Is the CCSD density matrix that of any state? Cyanocyclobutadiene (C₅H₃N) with C1–C2 at 1.5 Å, (8e, 8o)

The model geometry is planar Cs, with these bond lengths in Å: C1–C2 1.33; C1–C4 1.58; C2–C3 1.53; C3–C4 1.34; C4–C5 1.38; C5–N 1.15; C1–H1 1.07; C2–H2 1.07; C3–H3 1.07. Angles: C4–C5–N 180°, C4–C1–C2 89°, C5–C4–C1 133°, H1–C1–C2 138°, H2–C2–C1 136°, H3–C3–C2 134°. From there C1–C2 is set to 1.5 Å, with the other exactly given coordinates fixed. H is the Coulomb Hamiltonian of 8 electrons in the 8 natural orbitals of a ¹A′ CASSCF/6-31G solution, with 16 inner orbitals (14 a′, 2 a″) kept full. This finite model is defined by its integrals in double precision, and its lower bounds say nothing about the continuum.

Orbitals (Cs labels; main atomic weights):
1 (a′): σ(C1–H1); H1 1s 39%, C1 2s 36%
2 (a′): σ(C1–C2, C1–C4); C1 2p 31%, C4 2p 28%, C1 2s 16%
3 (a′): σ(C1–C2, C1–C4); C1 2p 47%, C2 2p 26%
4 (a″): π(C1–C2); C2 2p 50%, C1 2p 46%
5 (a″): π*(C1–C2); C1 2p 52%, C2 2p 46%
6 (a′): σ*(C1–C2); C2 2p 30%, C1 2s 25%, C1 2p 23%
7 (a′): σ*(C1–C4); C1 2p 32%, C4 2p 30%, C1 2s 17%
8 (a′): σ*(C1–H1); H1 1s 49%, C1 2p 39%

The determinant Φ with occupations |22220000⟩ lies at −245.2340 hartree. E is H's lowest singlet eigenvalue, in millihartree (mEh) from there, and −E will be called the correlation energy. Which positivity conditions do the CCSD moments break, and does that take the CCSD energy below E?

Energy bounds are rounded outwards (lower ones down, upper ones up), and the Hartree–Fock, MP2, CCSD and CCSD(T) energies towards E. The bounds' gaps, and the percentages that follow, come from the printed numbers.

⟨H⟩ is linear in the one- and two-electron density matrices (the moments), so its minimum under conditions that every state obeys is a lower bound, here certified in interval arithmetic. The minimizing moments are called the optimum. With annihilators a, occupations n = a†a and their total N, ⟨B†B⟩ ≥ 0 for any linear combination B of monomials aa (D), a†a† (Q) or a†a (G). For aaa (T1) or a†aa (T2), the three-electron terms cancel in ⟨B†B + BB†⟩ ≥ 0. The moments are spin-invariant, and obey the sum rules ⟨X(N − 8)⟩ = ⟨XS_z⟩ = 0 for X = 1 or a†a.

Full CI (924 ¹A′ functions) gives a state Ψ with the leading weights |22220000⟩ 0.879, |22202000⟩ 0.069, |22111100⟩ 0.0098, |21120020⟩ 0.0039, |21211100⟩ 0.0031, |22020200⟩ 0.0031. Ψ proves E ≤ −132.193 and is numerically exact, so a lower bound's gap to that is its own slack. MP2, CCSD (iterated from the CISD amplitudes) and CCSD(T) are floating-point values for the same H, on the restricted Hartree–Fock solution that Φ relaxes to. Its HOMO–LUMO gap is 0.49 hartree. In mEh from Φ, it lies at −0.326, MP2 at −102.847, CCSD at −130.635 and CCSD(T) at −131.372.

The CCSD moments are symmetrized matrix elements between its left (Λ) and right states. They obey the sum rules and give its energy, but since the two states differ, squares need not be positive. Like the optima, they are uncertified. In this selection, n with no arrow counts both spins, and S is an orbital's spin.
rounded mean of | Ψ | CCSD | DQG+T1+T2 | DQG
n₁ | 1.979 | 1.979 | 1.979 | 1.969
n₂ | 1.973 | 1.974 | 1.972 | 1.966
n₃ | 1.965 | 1.967 | 1.964 | 1.961
n₄ | 1.833 | 1.837 | 1.833 | 1.820
n₅ | 0.167 | 0.163 | 0.167 | 0.180
n₆ | 0.033 | 0.032 | 0.034 | 0.039
n₇ | 0.030 | 0.029 | 0.031 | 0.038
n₈ | 0.019 | 0.019 | 0.019 | 0.027
a†₅↑a†₅↓a₄↓a₄↑ | −0.256 | −0.254 | −0.255 | −0.264
a†₆↑a†₆↓a₃↓a₃↑ | −0.060 | −0.059 | −0.061 | −0.072
a†₈↑a†₈↓a₁↓a₁↑ | −0.058 | −0.058 | −0.058 | −0.068
S₅·S₆ | −0.008 | −0.008 | −0.008 | −0.010
S₄·S₅ | −0.007 | −0.006 | −0.007 | −0.005

An eigenvalue is the least value of a condition's mean square over B with coefficients of norm 1. For the CCSD moments:
condition | eigenvalue | its operator B
D | −0.00030 | 0.73 a₅↓a₅↑ − 0.51 a₆↓a₆↑ − 0.35 a₇↓a₇↑ − 0.20 a₈↓a₈↑ + 0.19 a₄↓a₄↑ + …
Q | −0.00031 | 0.76 a†₄↑a†₄↓ − 0.47 a†₃↑a†₃↓ − 0.26 a†₂↑a†₂↓ + 0.20 a†₅↑a†₅↓ − 0.20 a†₁↑a†₁↓ + …
G | −0.00032 | 0.37 a†₃↑a₆↑ − 0.37 a†₃↓a₆↓ − 0.35 a†₄↑a₅↑ + 0.35 a†₄↓a₅↓ + 0.25 a†₃↑a₇↑ + …
T1 | above −10⁻⁵ | –
T2 | −0.0010 | 0.49 n₅↓a₄↑ + 0.48 n₅↑a₄↑ − 0.36 a†₄↓a₅↓a₅↑ − 0.32 n₄↓a₄↑ + 0.21 a†₆↑a₅↑a₃↑ + …

CCSD violates D, for example on orbitals 3 [σ(C1–C2, C1–C4)], 4 [π(C1–C2)], 5 [π*(C1–C2)], 6 [σ*(C1–C2)] and 7 [σ*(C1–C4)]. Take B₁ = a₄↑a₃↑, B₂ = a₆↑a₅↑ and B₃ = a₇↑a₅↑.
rounded mean of | Ψ | CCSD
B₁†B₁ = n₃↑n₄↑ | 0.901799 | 0.902776
B₂†B₂ = n₅↑n₆↑ | 0.002634 | 0.000964
B₃†B₃ = n₅↑n₇↑ | 0.001334 | 0.000024
B₁†B₂ = a†₃↑a†₄↑a₆↑a₅↑ | 0.029288 | 0.027040
B₁†B₃ = a†₃↑a†₄↑a₇↑a₅↑ | 0.005848 | 0.004520
B₂†B₃ = n₅↑a†₆↑a₇↑ | 0.000207 | 0.000095
For B = B₁ − 18B₂ − 70B₃, the last column gives ⟨B†B⟩ = 0.902776 + 324×0.000964 + 4900×0.000024 − 36×0.027040 − 140×0.004520 + 2520×0.000095 = −0.034128, against 6.940367 in Ψ.

CCSD violates Q, for example on orbitals 4 [π(C1–C2)], 5 [π*(C1–C2)] and 6 [σ*(C1–C2)]. Take B₁ = a†₆↑a†₆↓, B₂ = a†₅↑a†₅↓ and B₃ = a†₄↑a†₄↓.
rounded mean of | Ψ | CCSD
B₁†B₁ = (1−n₆↑)(1−n₆↓) = 1 − n₆↑ − n₆↓ + n₆↑n₆↓ | 0.97409 | 0.97508
B₂†B₂ = (1−n₅↑)(1−n₅↓) = 1 − n₅↑ − n₅↓ + n₅↑n₅↓ | 0.90612 | 0.90808
B₃†B₃ = (1−n₄↑)(1−n₄↓) = 1 − n₄↑ − n₄↓ + n₄↑n₄↓ | 0.07319 | 0.07128
B₁†B₂ = a₆↓a₆↑a†₅↑a†₅↓ = a†₅↑a†₅↓a₆↓a₆↑ | 0.00583 | 0.00587
B₁†B₃ = a₆↓a₆↑a†₄↑a†₄↓ = a†₄↑a†₄↓a₆↓a₆↑ | −0.01768 | −0.01743
B₂†B₃ = a₅↓a₅↑a†₄↑a†₄↓ = a†₄↑a†₄↓a₅↓a₅↑ | −0.25602 | −0.25429
For B = B₁ + 12B₂ + 43B₃, the last column gives ⟨B†B⟩ = 0.97508 + 144×0.90808 + 1849×0.07128 + 24×0.00587 − 86×0.01743 − 1032×0.25429 = −0.25006, against 1.19048 in Ψ.

CCSD violates G, for example on orbitals 3 [σ(C1–C2, C1–C4)], 4 [π(C1–C2)], 5 [π*(C1–C2)], 6 [σ*(C1–C2)] and 7 [σ*(C1–C4)]. Take B₁ = a†₅↑a₃↓, B₂ = a†₄↑a₆↓ and B₃ = a†₄↑a₇↓.
rounded mean of | Ψ | CCSD
B₁†B₁ = n₃↓(1−n₅↑) = n₃↓ − n₃↓n₅↑ | 0.904522 | 0.905620
B₂†B₂ = (1−n₄↑)n₆↓ = n₆↓ − n₄↑n₆↓ | 0.006461 | 0.004866
B₃†B₃ = (1−n₄↑)n₇↓ = n₇↓ − n₄↑n₇↓ | 0.002425 | 0.001124
B₁†B₂ = a†₃↓a₅↑a†₄↑a₆↓ = a†₃↓a†₄↑a₆↓a₅↑ | 0.057075 | 0.055315
B₁†B₃ = a†₃↓a₅↑a†₄↑a₇↓ = a†₃↓a†₄↑a₇↓a₅↑ | 0.021154 | 0.020482
B₂†B₃ = (1 − n₄↑)a†₆↓a₇↓ | 0.000326 | 0.000231
For B = B₁ − 10B₂ − 15B₃, the last column gives ⟨B†B⟩ = 0.905620 + 100×0.004866 + 225×0.001124 − 20×0.055315 − 30×0.020482 + 300×0.000231 = −0.006340, against 0.417927 in Ψ.

The lower bounds L are:
conditions | L | gap over −E | seconds
DQ | −649.156 | 391% | 0.2
DQG | −153.334 | 16% | 0.2
DQG+T1 | −137.849 | 4.3% | 0.6
DQG+T1+T2 | −132.820 | 0.47% | 4.6
Each comes with an identity ⟨H⟩ − L = a sum of squares, which holds for any moments that obey the sum rules. Split by condition, the certificates found give, in mEh:
certificate | moments | D | Q | G | T1 | T2 | rounding | ⟨H⟩ − L
DQ | Ψ | 259.520 | 257.442 | – | – | – | 0.001 | 516.963
DQ | CCSD | 259.321 | 259.201 | – | – | – | −0.001 | 518.521
DQG | Ψ | 2.151 | 2.721 | 16.268 | – | – | 0.001 | 21.141
DQG | CCSD | 2.083 | 2.627 | 17.990 | – | – | −0.001 | 22.699
DQG+T1 | Ψ | 0.158 | 0.215 | 1.926 | 3.355 | – | 0.002 | 5.656
DQG+T1 | CCSD | 0.063 | 0.025 | 3.794 | 3.332 | – | 0.000 | 7.214
DQG+T1+T2 | Ψ | 0.006 | 0.012 | 0.221 | 0.000 | 0.387 | 0.001 | 0.627
DQG+T1+T2 | CCSD | 0.010 | 0.002 | 1.015 | 0.000 | 1.158 | 0.000 | 2.185

CCSD is at least 1.558 mEh above E (about 1.2% of −E), although no state has its moments. CCSD(T) is at least 0.821 mEh above E (about 0.62% of −E). MP2 is at least 29.346 mEh above E (about 22% of −E).